A Delsarte–Yudin test of an eigenspace embedding of the point graph of a generalized hexagon of order (1, 4) as a ground state of 1/(r² + 2) on S¹⁹

N = 42 classical particles lie on the unit sphere in ℝ²⁰, and r is the chord between two. The energy E sums 1/(r² + 2) over all 861 pairs, and E₀ is its minimum. The candidate is the vertices of the point graph of a generalized hexagon of order (1, 4), which is distance-regular with intersection array {5, 4, 4; 1, 1, 5}, projected on the eigenspace 2 of its adjacency matrix and normalized.

Bounds are rounded outwards (lower ones down, upper ones up). Unlike other decimals, differences from a bound (also as percentages) use its printed value.

A vertex has 5, 20, 16 others at graph distances 1, 2, 3. The eigenvalue equation for the inner products t_i at distance i reads 5t₁ = 2, 1 + 4t₂ = 2t₁, t₁ + 4t₃ = 2t₂, so they are 2/5, −1/20, −1/8. Their squares sum to 21/10 over all vertices, which confirms the dimension 42/(21/10) = 20.

With t = x·y = 1 − r²/2, a pair has f(t) = 1/(4 − 2t). The zonal polynomials of S¹⁹ are P₁ = t, P₂ = (20t² − 1)/19, P₃ = (22t³ − 3t)/19, P₄ = (176t⁴ − 44t² + 1)/133, P₅ = (208t⁵ − 80t³ + 5t)/133, … Decimals are calculated from unrounded values, and then rounded.
t | partners n | f | P₂ | P₃ | P₄ | P₅
−1/8 | 16 | 4/17 | −11/304 | 85/4864 | 13/4864 | −139/38912
−1/20 | 20 | 10/41 | −1/20 | 31/4000 | 67/10000 | −361/200000
2/5 | 5 | 5/16 | 11/95 | 26/2375 | −137/11875 | −442/59375
So E/N = ½ Σ n f = 113809/22304. The candidate's structure factors S_k = 1 + Σ n P_k are S₁ = 0, S₂ = 0, S₃ = 11319/7600, S₄ = 1701/1520, S₅ = 0.86952, so it's a 2-design. Any configuration's S_k are sums of squares, and for h = Σ c_k P_k,
2E/N = 42c₀ − h(1) + Σ n (f − h) + Σ_(k≥1) c_k S_k.
A bound needs h ≤ f and c₁, c₂, … ≥ 0.

Interpolating f at its own −1/8, −1/8, −1/20, −1/20, 2/5, 2/5 gives Newton coefficients 4/17, 32/289, 640/11849, 12800/485809, 8000/485809, 5000/485809, and h = 0.253232 + 0.129534 P₁ + 0.0631376 P₂ + 0.0302902 P₃ + 0.0120552 P₄ + 0.00658101 P₅. It proves E₀/N ≥ 5.0704, and misses the candidate by (c₃S₃ + c₄S₄ + c₅S₅)/2 ≈ 0.0322.

In an ideal 3-design, the 41 partners would have Σt = −1, Σt² = 11/10, Σt³ = −1. Gauss quadrature puts them at the roots of 210t² + 190t − 1, that is at −0.91, 0.0052, with weights 1.33, 39.67. Let h touch f nearby. The divided differences of f at −6/7, −6/7, 0, 0 are
order 0: 7/40, 7/40, 1/4, 1/4
order 1: 49/800, 7/80, 1/8
order 2: 49/1600, 7/160
order 3: 49/3200
Newton's products expand as
t + 6/7 = 6/7 + P₁
(t + 6/7)² = 769/980 + (12/7) P₁ + (19/20) P₂
(t + 6/7)²t = 3/35 + (939/1078) P₁ + (57/35) P₂ + (19/22) P₃
So h = 8091/32000 + (8947/70400) P₁ + (1729/32000) P₂ + (931/70400) P₃. The slack f − h = (49/3200)(t + 6/7)²t²/(2 − t) is nonnegative on [−1, 1). Hence E₀/N ≥ (42c₀ − h(1))/2 = (42 × 8091/32000 − 1431/3200)/2, and
5.0861 ≤ E₀/N ≤ 5.1027.

These bounds differ by 0.0166, which is 19% of the 0.0887 saved over random positions. Of the slack, 2.9% comes from t = −1/8, 0.7% from t = −1/20, 36.7% from t = 2/5 and 59.7% from S₃. The candidate is not a ground state: numerical descent reaches a verified E/N ≤ 5.0865, which is below the candidate's E/N by 0.0161, or 97% of the gap. So 5.0861 ≤ E₀/N ≤ 5.0865.

Lower degrees give 5.063 (degree 1, contacts at −0.024) and 5.085 (degree 2, contacts at −1, 0.003).